Exactly solvable pieces for the mixed-spin (1/2, 1) Heisenberg model on a modulated honeycomb lattice, J = (2/3, 1, 1/2, 1/3)

Spins 1/2 (A and B sites) and 1 (C sites) sit on an infinite honeycomb lattice with a periodic pattern of couplings. Its 2D cell has six sites (A1, A2, B1, B2, C1, C2), and C1(1,0) is C1 shifted by (1,0) cells. Each cell's nine bonds form four symmetry classes:
class 1, J₁ = 2/3: A1–B1, A2–B2 (making dimers)
class 2, J₂ = 1: A1–C1, A1–C1(1,0), A2–C2, A2–C2(1,0) (making chains)
class 3, J₃ = 1/2: B1–B2, B1–B2(−1,0) (making chains)
class 4, J₄ = 1/3: C1–C2(0,−1) (making dimers)
H = Σ J Sᵢ·Sⱼ counts each bond once, with ħ = 1. Bound the ground-state energy per site, e.

Decimal bounds are rounded outwards (lower ones down, upper ones up). Gaps and percentages come from the printed numbers.

Let cₖ be the mean of ⟨S·S⟩ over class k. The classes have 1/3, 2/3, 1/3 and 1/6 bonds per site, so e = (2/9)c₁ + (2/3)c₂ + (1/6)c₃ + (1/18)c₄. An operator inequality on a small piece, averaged over its symmetry copies, constrains c₁, c₂, c₃ and c₄ in any state. Minimizing e under such constraints gives a lower bound. A piece's sites are numbered as listed, and a sum of spins shares its letter with its quantum number.

Single bonds allow −3/4 ≤ c₁, c₃ ≤ 1/4 for spins 1/2 and 1/2, −1 ≤ c₂ ≤ 1/2 for spins 1/2 and 1 and −2 ≤ c₄ ≤ 1 for spins 1 and 1, so e ≥ −77/72, with the optimum c = (−3/4, −1, −3/4, −2).

Stars.
(a) On the two-arm star {A1, C1, C1(1,0)}, K = S₂+S₃ and T = S₁+K give S₁·K = (1/2)T(T+1) − (1/2)K(K+1) − 3/8, with minimum −3/2 at (K, T) = (2, 3/2) (next −1 at (1, 1/2), then 0 at (0, 1/2)). Its two bonds of class 2 give 2c₂ ≥ −3/2, which the last optimum's −2 violates.
(b) On the two-arm star {B1, B2, B2(−1,0)}, K = S₂+S₃ and T = S₁+K give S₁·K = (1/2)T(T+1) − (1/2)K(K+1) − 3/8, with minimum −1 at (K, T) = (1, 1/2) (next 0 at (0, 1/2), then 1/2 at (1, 3/2)). Its two bonds of class 3 give 2c₃ ≥ −1, which the last optimum's −3/2 violates.
(c) On the three-arm star {A1, B1, C1, C1(1,0)}, K = S₂+S₃+S₄ and T = S₁+K give S₁·K = (1/2)T(T+1) − (1/2)K(K+1) − 3/8, with minimum −7/4 at (K, T) = (5/2, 2) (next −5/4 at (3/2, 1), then −3/4 at (1/2, 0)). Its bonds 1–2 (class 1) and 1–3, 1–4 (class 2) give c₁ + 2c₂ ≥ −7/4, which the last optimum's −11/4 violates.
(d) On the three-arm star {C1, A1, A1(−1,0), C2(0,−1)}, K = S₂+S₃+S₄ and T = S₁+K give S₁·K = (1/2)T(T+1) − (1/2)K(K+1) − 1, with minimum −3 at (K, T) = (2, 1) (next −2 at (1, 0), then −1 at (1, 1) and (2, 2)). Its bonds 1–2, 1–3 (class 2) and 1–4 (class 4) give 2c₂ + c₄ ≥ −3, which the last optimum's −4 violates.
By (a), (b), (c) and (d), e = (1/18)(2c₂) + (1/12)(2c₃) + (2/9)(c₁ + 2c₂) + (1/18)(2c₂ + c₄) ≥ −1/12 − 1/12 − 7/18 − 1/6 = −13/18, now at c = (−1/4, −3/4, −1/2, −3/2).

Trial states give upper bounds.
Put A2, B1 and C1 down and A1, B2 and C2 up in every cell. Then 2 of 2, 4 of 4, 2 of 2 and 1 of 1 bonds are antiparallel, so c = (−1/4, −1/2, −1/4, −1) and e ≤ −35/72 < −0.4861.
On each antiparallel bond of class 1, 2 or 3, with i up and j down, now apply exp(−2iθ SˣᵢSʸⱼ), and write s = sin θ, u = cos θ. These gates commute, and a partner of spin S shortens a site's mean spin by u^(2S). Summing 2S over a site's partners gives m = 5 (A1, A2), 3 (B1, B2) and 2 (C1, C2). With g = uᵐ⁻¹, a gated bond's ⟨S·S⟩ is multiplied by gᵢgⱼ + s(gᵢ + gⱼ), and any other's by u^(2S) for each partner that its ends don't share:
  c₁ = −(1/4)u⁶ − (1/4)su² − (1/4)su⁴
  c₂ = −(1/2)u⁵ − (1/2)su − (1/2)su⁴
  c₃ = −(1/4)u⁴ − (1/2)su²
  c₄ = −u⁴
At s = 0.29, c ≈ (−0.3193, −0.6618, −0.3425, −0.8389) and e ≤ −0.6158.

Each row keeps the pieces above it, except in the last column. Gaps run from the exact fractions above to the −0.6158 of the gated state, relative to its magnitude.
pieces added | inequalities kept for these pieces (the strongest for each left side) | e ≥ | gap | e ≥ from these and single bonds
single bonds | 8 | −1.0695 | 74% | −1.0695
stars | 8 | −0.7223 | 17% | −0.7223
Of the inequalities kept in all rows together, four aren't printed above, as no bound in the table needs them.

So −0.7223 ≤ e ≤ −0.6158. The gated state leaves slack 0.1764 in (a), 0.3150 in (b), 0.1071 in (c) and 0.8375 in (d). Multiplied by 1/18, 1/12, 2/9 and 1/18, that is 9%, 25%, 22% and 44% of the gap of 0.1065. With e ≤ −0.6158, the inequalities above force c₁ ≤ 0.229; −0.750 ≤ c₂ ≤ −0.382; −0.500 ≤ c₃ ≤ 0.139; c₄ ≤ 0.416.

Varying J₁ alone also uses:
  c₁ + 2c₃ ≥ −5/4, from equal weights on the three-arm star {B1, A1, B2, B2(−1,0)}
The bound is then a broken line:
J₁ | optimal c | e ≥
0 to 13/12 | (−1/4, −3/4, −1/2, −3/2) | −2/3 − (1/12)J₁
13/12 to 2 | (−3/4, −1/2, −1/4, −2) | −35/72 − (1/4)J₁